Electron capture from Be³⁺ (n = 4) into F⁸⁺ (n = 8)

An electron in ℝ³ has H = −½Δ − 9/r_A − 4/r_B in atomic units, with A and B fixed R apart. In ξ = (r_A+r_B)/R and η = (r_B−r_A)/R, the level 10mπ of FBe¹²⁺ has axial angular momentum m = 1, no node in ξ and 8 nodes in η, and 11nπ has one more in η (the names are those of the united atom). How close do their energies E come for 25 ≤ R ≤ 45?

Bounds are rounded outwards (lower ones down, upper ones up). Percentages and the tables' bounds on the gap come from the printed numbers.

A's n = 8 parabolic state with n₁ = 0, n₂ = 6 has E ≈ −81/128 − 4/R − 32/R² − 2176/(9R³), and B's n = 4 state with n₂ = 2 has E ≈ −1/2 − 9/R − 27/R² − 81/(2R³). To order 1/R these uncertified curves meet at 5/(17/128) = 37.6, and with all their terms at 35.4. Their combinations have 6 + 2 = 8 or 9 nodes in η.

With E = −2p²/R², 2r_Ar_B(H−E) is the sum of X = −∂(ξ²−1)∂ + 1/(ξ²−1) + p²(ξ²−1) − 13Rξ on ξ > 1 and Y = −∂(1−η²)∂ + 1/(1−η²) + p²(1−η²) − 5Rη on |η| < 1. Both levels use X's lowest eigenvalue α, with Y's ninth or tenth β. Those never coincide, so 10mπ and 11nπ can't cross. As α + β grows with p and vanishes at a level, the level is above a trial energy exactly when α + β > 0 there. On Laguerre and Legendre series, X and Y are diagonal plus a sum of squares. Dropping the squares beyond a cut gives exact floors under α and β, and zeroing the coefficients beyond it gives ceilings.
At R = 35.019 and p = 21.8869, 10mπ has α ≤ −388.679 and β ≤ 388.677, so α + β ≤ −0.002, and 11nπ has α ≥ −388.680 and β ≥ 388.682, so α + β ≥ 0.002. In Y, 479.0(1−η²) − 175.1η crests at η = −0.18 with the value 495.0, 106.3 above 10mπ's β ≈ 388.7, so the electron has to tunnel from B to A.

At 35.019, cuts at N Laguerre and L Legendre terms give:
N | L | 10mπ | 11nπ | apart by at least | time
2 | 24 | [−0.819, −0.780] | [−0.801, −0.774] | overlap | 30 ms
3 | 27 | [−0.7826, −0.7812] | [−0.7814, −0.7809] | overlap | 30 ms
3 | 30 | [−0.78138, −0.78125] | [−0.78135, −0.78123] | overlap | 30 ms
4 | 30 | [−0.781276, −0.781259] | [−0.781250, −0.781240] | 0.000009 | 40 ms
4 | 33 | [−0.7812616, −0.7812608] | [−0.7812437, −0.7812429] | 0.0000171 | 40 ms
5 | 33 | [−0.7812610, −0.7812608] | [−0.7812431, −0.7812429] | 0.0000177 | 40 ms

From 25 to 45 the two trade places. The last column has each one's probability (uncertified) of being on B's side of the crest in Y's potential.
R | 10mπ | 11nπ | gap ≤ | on B
25 | [−0.913, −0.912] | [−0.874, −0.873] | 0.040 | 0.97, 0.05
35.01 | [−0.781335, −0.781334] | [−0.781300, −0.781299] | 3.6×10⁻⁵ | 0.93, 0.07
35.015 | [−0.781293, −0.781292] | [−0.781270, −0.781269] | 2.4×10⁻⁵ | 0.81, 0.19
35.019 | [−0.78126086, −0.78126085] | [−0.78124298, −0.78124297] | 1.79×10⁻⁵ | 0.52, 0.48
35.024 | [−0.781228, −0.781227] | [−0.781205, −0.781204] | 2.4×10⁻⁵ | 0.17, 0.83
35.03 | [−0.781193, −0.781192] | [−0.781153, −0.781152] | 4.1×10⁻⁵ | 0.05, 0.95
45 | [−0.741, −0.740] | [−0.715, −0.714] | 0.027 | <0.01, >0.99

A table says nothing between its rows, but the product RE falls as R grows, by the virial theorem. So on a stretch [x, y] the gap is at least (y × 11nπ's floor at y − x × 10mπ's ceiling at x)/y. For instance,
on [43.5, 45], (43.5×0.745 − 45×0.715)/45 ≥ 0.00516;
on [42.2, 43.5], (42.2×0.749 − 43.5×0.723)/43.5 ≥ 0.00361;
on [41.1, 42.2], (41.1×0.753 − 42.2×0.73)/42.2 ≥ 0.00337;
on [35.01929, 35.0197], (35.01929×0.7812587 − 35.0197×0.781238)/35.0197 ≥ 1.15×10⁻⁵;
on [35.01888, 35.01929], (35.01888×0.7812617 − 35.01929×0.7812409)/35.01929 ≥ 1.16×10⁻⁵;
on [35.01846, 35.01888], (35.01846×0.7812648 − 35.01888×0.7812439)/35.01888 ≥ 1.15×10⁻⁵;
on [26.4, 27.7], (26.4×0.887 − 27.7×0.839)/27.7 ≥ 0.00637;
on [25, 26.4], (25×0.912 − 26.4×0.855)/26.4 ≥ 0.00863.
114 stretches prove a gap of at least 1.00×10⁻⁵, 175 stretches (8.5 s) prove 1.65×10⁻⁵, and 301 stretches (14 s) prove 1.76×10⁻⁵. So the least gap is in [1.76×10⁻⁵, 1.79×10⁻⁵], which fixes it to 1.7%; its top end is 0.0036% of Be³⁺'s n = 4 binding energy.

The slopes of the two series differ by 5/R² − 10/R³ − 604/R⁴ = 0.00345 at R = 35.0. With that, Landau–Zener theory (no bound) gives even odds of capture in one passage at the radial speed π(1.79×10⁻⁵)²/(2 ln 2 × 0.00345) = 2.1×10⁻⁷.